A one-dimensional mixture of four Bose gases with contact repulsion

Spinless particles fill an infinite line, with ħ = 1, total density 1 and pair potentials λc δ(x − x′). We bound the ground-state energy per particle, E, at λ = 0.02, 0.2, 1 and 10.

Species | Density | Mass | c with A | c with B | c with C | c with D
A (boson) | 0.2 | 1 | 4 | 3 | 3 | 4
B (boson) | 0.3 | 1 | 3 | 6 | 1 | 0
C (boson) | 0.4 | 1.25 | 3 | 1 | 6 | 1
D (boson) | 0.1 | 2 | 4 | 0 | 1 | 6

Bounds on E and e(γ) are rounded outwards (lower ones down, upper ones up). Gaps come from the printed numbers.

A Lieb–Liniger gas of density n, inverse mass μ and coupling g has the energy density μn³e(γ)/2, with γ = g/(μn). Here e rises from γ at weak coupling to π²/3, and is enclosed from its integral equation, at the unrounded γ. The lowest state of any symmetry is bosonic, so this is a lower bound for any set of species that share μ and g. Split H into such pieces, where the μ's of those that hold a species add to at most its 1/mass, and the g's of those that hold a pair to at most its λc. The pieces' energies add to a lower bound.

λ | Piece | n | μ | g | γ | e(γ) ≥ | Energy
0.02 | ABC | 0.9 | 0.19 | 0.02 | 0.117 | 0.10086 | 0.006985
0.02 | ACD | 0.7 | 0.17 | 0.02 | 0.168 | 0.14065 | 0.004101
0.02 | AB | 0.5 | 0.25 | 0.02 | 0.160 | 0.13449 | 0.002101
0.02 | AC | 0.6 | 0.15 | 0.02 | 0.222 | 0.18094 | 0.002931
0.02 | B | 0.3 | 0.56 | 0.08 | 0.476 | 0.35127 | 0.002656
0.02 | C | 0.4 | 0.29 | 0.06 | 0.517 | 0.37650 | 0.003494
0.02 | D | 0.1 | 0.33 | 0.1 | 3.03 | 1.3599 | 0.000224
So E ≥ 0.02249. Unused coupling: AB 0.02, AD 0.06.
0.2 | ABC | 0.9 | 0.22 | 0.2 | 1.01 | 0.64407 | 0.05165
0.2 | ACD | 0.7 | 0.2 | 0.2 | 1.43 | 0.83279 | 0.02856
0.2 | AB | 0.5 | 0.3 | 0.2 | 1.33 | 0.79234 | 0.01486
0.2 | AC | 0.6 | 0.16 | 0.2 | 2.08 | 1.0788 | 0.01864
0.2 | B | 0.3 | 0.48 | 0.8 | 5.56 | 1.8556 | 0.01202
0.2 | C | 0.4 | 0.22 | 0.6 | 6.82 | 2.0214 | 0.01423
0.2 | D | 0.1 | 0.3 | 1 | 33.3 | 2.9293 | 0.00044
So E ≥ 0.1404. Unused coupling: AB 0.2, AD 0.6.
1 | ABC | 0.9 | 0.36 | 1 | 3.09 | 1.374 | 0.1803
1 | ACD | 0.7 | 0.27 | 1 | 5.29 | 1.815 | 0.0840
1 | AB | 0.5 | 0.2 | 1 | 10.0 | 2.310 | 0.0289
1 | AC | 0.6 | 0.17 | 1 | 9.80 | 2.296 | 0.0422
1 | B | 0.3 | 0.44 | 4 | 30.3 | 2.896 | 0.0172
1 | D | 0.1 | 0.23 | 5 | 217 | 3.230 | 0.0004
So E ≥ 0.353. Unused coupling: AB 1, AD 3, CC 3.
10 | ABC | 0.9 | 0.8 | 10 | 13.9 | 2.526 | 0.7366
10 | AB | 0.5 | 0.2 | 20 | 200 | 3.225 | 0.0403
10 | D | 0.1 | 0.5 | 60 | 1200 | 3.278 | 0.0008
So E ≥ 0.777. Unused coupling: AA 10, AC 20, AD 40, BB 30, CC 50, CD 10.

From above, a group of species shares one Lieb–Liniger wavefunction, with μ averaged over its particles and g over its pairs. Groups that overlap are independent, and add the mean field λc n n′ for each two of their species. Separate domains divide the line; n is then the density inside one, and its energy is weighted by its share.

λ | Group | Domain (share) | n | μ | g | γ | e(γ) ≤ | Energy
0.02 | AD | 1 (1) | 0.3 | 5/6 | 19/225 | 0.338 | 0.2619 | 0.002946
0.02 | B | 1 (1) | 0.3 | 1 | 0.12 | 0.400 | 0.3030 | 0.004091
0.02 | C | 1 (1) | 0.4 | 0.8 | 0.12 | 0.375 | 0.2866 | 0.007337
Mean field adds 0.011600, so E ≤ 0.02598.
0.2 | A | 1 (0.24) | 5/6 | 1 | 0.8 | 0.960 | 0.6195 | 0.04302
0.2 | B | 2 (0.76) | 15/38 | 1 | 1.2 | 3.04 | 1.363 | 0.03186
0.2 | C | 2 (0.76) | 10/19 | 0.8 | 1.2 | 2.85 | 1.312 | 0.05815
0.2 | D | 2 (0.76) | 5/38 | 0.5 | 1.2 | 18.2 | 2.679 | 0.00116
Mean field adds 0.04211, so E ≤ 0.1763.
1 | A | 1 (0.25) | 0.8 | 1 | 4 | 5.00 | 1.769 | 0.1132
1 | B | 2 (0.75) | 0.4 | 1 | 6 | 15.0 | 2.572 | 0.0617
1 | C | 2 (0.75) | 8/15 | 0.8 | 6 | 14.1 | 2.535 | 0.1154
1 | D | 2 (0.75) | 2/15 | 0.5 | 6 | 90.0 | 3.149 | 0.0014
Mean field adds 0.2133, so E ≤ 0.505.
10 | AC | 1 (0.65) | 12/13 | 13/15 | 400/9 | 55.6 | 3.066 | 0.6792
10 | B | 2 (0.35) | 6/7 | 1 | 60 | 70.0 | 3.110 | 0.3427
10 | D | 2 (0.35) | 2/7 | 0.5 | 60 | 420 | 3.259 | 0.0067
So E ≤ 1.029.

Method | λ = 0.02 | λ = 0.2 | λ = 1 | λ = 10
E ≥, pieces of one species (0.03 s per λ) | 0.01293 | 0.0676 | 0.117 | 0.139
E ≥, pieces of up to two species (0.1 s) | 0.02094 | 0.1250 | 0.280 | 0.455
E ≥, pieces of up to three species (0.1 s) | 0.02249 | 0.1404 | 0.353 | 0.777
E ≥, pieces of up to four species (0.1 s) | 0.02249 | 0.1404 | 0.353 | 0.777
E ≤, all independent | 0.02614 | 0.1997 | 0.778 | 6.740
E ≤, one group | 0.02713 | 0.2098 | 0.642 | 1.281
E ≤, all apart | 0.04746 | 0.3297 | 0.840 | 1.328
E ≤, best grouping | 0.02598 | 0.1763 | 0.505 | 1.029
best gap/upper bound | 13% | 20% | 30% | 24%